Six impenetrable particles of unequal masses

Point particles of masses 4, 1, 3, 3, 4 and 4 keep that order in a hard box of length 1. H = −Σ(1/mᵢ)∂ᵢ², and ψ vanishes at every contact, so this is a billiard in a 6-simplex. Bound its ground energy E, in units of π².

Bounds are rounded outwards (lower ones down, upper ones up). Percentages come from the printed bounds.

Equal masses m are free fermions with E = 91/m, and adding mass lowers E, so 91/4 ≤ E ≤ 91.

Let s₀, …, s₆ be the gaps. Their product φ is positive, and its local energy Hφ/φ, whose minimum is a lower bound (Barta), is 1/(2s₀s₁) + 2/(s₁s₂) + 2/(3s₂s₃) + 2/(3s₃s₄) + 1/(2s₄s₅) + 1/(2s₅s₆). Apply AM–GM with the weights (5, 8, 4, 5, 4, 6)/32. The resulting monomial is least at s = (5, 13, 12, 9, 9, 10, 6)/64, so π²E ≥ 8×32³/(5⁵·6⁶·8⁸·9¹⁸·10¹⁰·12¹⁶·13¹³·15⁵·16⁴·20⁵·24⁶)^(1/32), or E ≥ 20.21.

Dropping the kinetic energy of every (k + 1)-th particle turns it into a wall that may stand anywhere. A block between walls costs e/length², and by Hölder the blocks together cost at least (Σ∛e)³. Unequal blocks are triangles and tetrahedra, certified by finite elements. Their e and all cube roots are rounded down.

k | frozen particles | blocks' masses and e | cost
1 | 1, 3, 5 | (1) 1; (3) 1/3; (4) 1/4 | (1 + 0.693 + 0.629)³ ≥ 12.51
1 | 2, 4, 6 | (4) 1/4; (3) 1/3; (4) 1/4 | (0.629 + 0.693 + 0.629)³ ≥ 7.426
2 | 1, 4 | (1, 3) 3.111; (4, 4) 5/4 | (1.459 + 1.077)³ ≥ 16.30
2 | 2, 5 | (4) 1/4; (3, 3) 5/3; (4) 1/4 | (0.629 + 1.185 + 0.629)³ ≥ 14.58
2 | 3, 6 | (4, 1) 2.812; (3, 4) 1.450 | (1.411 + 1.131)³ ≥ 16.42
3 | 1, 5 | (1, 3, 3) 7.330; (4) 1/4 | (1.942 + 0.629)³ ≥ 16.99
3 | 2, 6 | (4) 1/4; (3, 3, 4) 4.237 | (0.629 + 1.618)³ ≥ 11.34
3 | 3 | (4, 1) 2.812; (3, 4, 4) 3.888 | (1.411 + 1.572)³ ≥ 26.54
3 | 4 | (4, 1, 3) 6.515; (4, 4) 5/4 | (1.867 + 1.077)³ ≥ 25.51

Each particle moves in k of its k + 1 rows, so E ≥ 12.51 + 7.426 ≥ 19.93, E ≥ (16.30 + 14.58 + 16.42)/2 ≥ 23.65 and E ≥ (16.99 + 11.34 + 26.54 + 25.51)/3 ≥ 26.79. From above, try Πsᵃ, with a power a for each gap.

gap | adjacent Σ1/m | a | Σ(1/m)/(2a − 1) | mean s
s₀ | 1/4 | 1 | 1/4 | 3/26 = 0.115
s₁ | 1/4 + 1 = 5/4 | 7/4 | 1/2 | 4.5/26 = 0.173
s₂ | 1 + 1/3 = 4/3 | 7/4 | 8/15 | 4.5/26 = 0.173
s₃ | 1/3 + 1/3 = 2/3 | 3/2 | 1/3 | 4/26 = 0.154
s₄ | 1/3 + 1/4 = 7/12 | 5/4 | 7/18 | 3.5/26 = 0.135
s₅ | 1/4 + 1/4 = 1/2 | 5/4 | 1/3 | 3.5/26 = 0.135
s₆ | 1/4 | 1 | 1/4 | 3/26 = 0.115

With Σ(2a + 1) = 26 and the fourth column's sum, Dirichlet's integral gives π²E ≤ 25×24×(233/90)/4. A polynomial factor improves on it:

degree | terms | E ≤ | excess over 26.79 | time
0 | 1 | 39.35 | 47% | 5 ms
1 | 7 | 38.98 | 46% | 6 ms
2 | 28 | 35.75 | 33% | 8 ms
3 | 84 | 34.98 | 31% | 10 ms

So 26.79 ≤ E ≤ 34.98, where the lower bound is that of k = 3. The last trial state has the mean gaps (0.108, 0.181, 0.184, 0.149, 0.140, 0.132, 0.106).